Casimir inequalities for the spin-½ Heisenberg polyacene strip

Each cell n ∈ ℤ has spins aₙ, bₙ, cₙ and dₙ of length ½ (ħ = 1), and

H = Σₙ [aₙ·cₙ + bₙ·dₙ + cₙ·aₙ₊₁ + dₙ·bₙ₊₁ + aₙ·bₙ].

Bound the ground-state energy per cell, e, in exact rationals by adding angular momenta.

Bounds and percentage ranges are rounded outwards (lower ends down, upper ends up), but a fraction's decimal after ≈ is rounded to the nearest. The gap and percentages come from the printed bounds.

Averaged over n, let x = ⟨aₙ·cₙ + bₙ·dₙ + cₙ·aₙ₊₁ + dₙ·bₙ₊₁⟩/4 and y = ⟨aₙ·bₙ⟩, so that e = 4x + y. A block here is two groups of spins, with one coupling inside each and one between them. The pairs in a group of total length A add up to [A(A + 1) − Σs(s + 1)]/2, and groups of lengths A ≥ B have a scalar product in [−B(A + 1), AB]. A block's lowest level, averaged over its images under the lattice's symmetries, is a linear inequality on the means, and a linear program combines these.

Single bonds give x ≥ −3/4 and y ≥ −3/4, so e ≥ −3 − 3/4 = −15/4 = −3.75.

Blocks of three spins:
- c₁·(a₁ + a₂) ≥ −½×(1 + 1), so x ≥ −1/2 (the last optimum had −3/4).
- a₁·(b₁ + c₁) ≥ −½×(1 + 1), so x + y ≥ −1 (was −3/2).
Then e = 3x + (x + y) ≥ −3/2 − 1 = −5/2 = −2.5. An optimal point is x = −1/2, y = −1/2.

Blocks of four spins:
- a₂·(c₁ + b₂ + c₂) ≥ −½×(3/2 + 1), so 2x + y ≥ −5/4 (was −3/2).
Then e = 2x + (2x + y) ≥ −1 − 5/4 = −9/4 = −2.25. An optimal point is x = −1/2, y = −1/4. Such blocks of five or six gain nothing in x and y alone.

All two-group blocks of up to six among seven consecutive spins (ordered a₁, b₁, c₁, d₁, a₂, …), with 10 unknowns, stay at −9/4.

From above, take products of blocks in which two groups at full length are coupled to their least total spin. The projection theorem gives the moments, and a bond between blocks has their product. Periods of 1 and 2 cells were searched.
- Single spins, repeated every cell: point a₁, d₁ up and b₁, c₁ down. Then x = −1/4 and y = −1/4, so e ≤ −5/4 = −1.25.
- Pairs, repeated every cell: couple a₁ with c₁ to a singlet, so that ⟨a₁·c₁⟩ = −3/4; likewise b₁ with d₁. Then x = (−2×3/4 + 2×0)/4 = −3/8 and y = 0, so e ≤ −3/2 = −1.5.
- Up to five spins, repeated every two cells: couple d₁ + a₂ + d₂ (spin 3/2) with b₂ to total spin 1, pointing down, so that, for example, ⟨d₁·b₂⟩ = −5/12, ⟨dᶻ₁⟩ = −5/12 and ⟨bᶻ₂⟩ = 1/4; likewise c₂ + b₃ + c₃ with a₃, pointing up. Then x = (−4×5/12 − 4×25/144)/8 = −85/288 and y = −5/12, so e ≤ −115/72 ≈ −1.5972.

Numerically, weighted clusters of 13 spins certify e ≥ −2.005 (0.6 s for the best cluster tried), and a matrix-product state of bond dimension 32 certifies e ≤ −1.954 (0.9 s). The gap between the rational bounds −9/4 and −115/72 is 0.653, about 33% of |e| ≈ 1.954. By the numerical bounds, the rational lower bound's own error is 37 to 46% of that gap.

The matrix-product state has x = −0.411 and y = −0.311 (uncertified). Its excess over −9/4 is the sum of each inequality's slack times its multiplier:

inequality | slack | multiplier | product
x ≥ −1/2 | 0.089 | 2 | 0.178
2x + y ≥ −5/4 | 0.117 | 1 | 0.117

These products, from the rounded means, add up to 0.295.

With coupling J on the y bonds, e = 4x + Jy. The inequalities above give:

J | optimal x, y | e ≥
0 to 2 | −1/2, −1/4 | −2 − (1/4)J
2 to 4 | −1/4, −3/4 | −1 − (3/4)J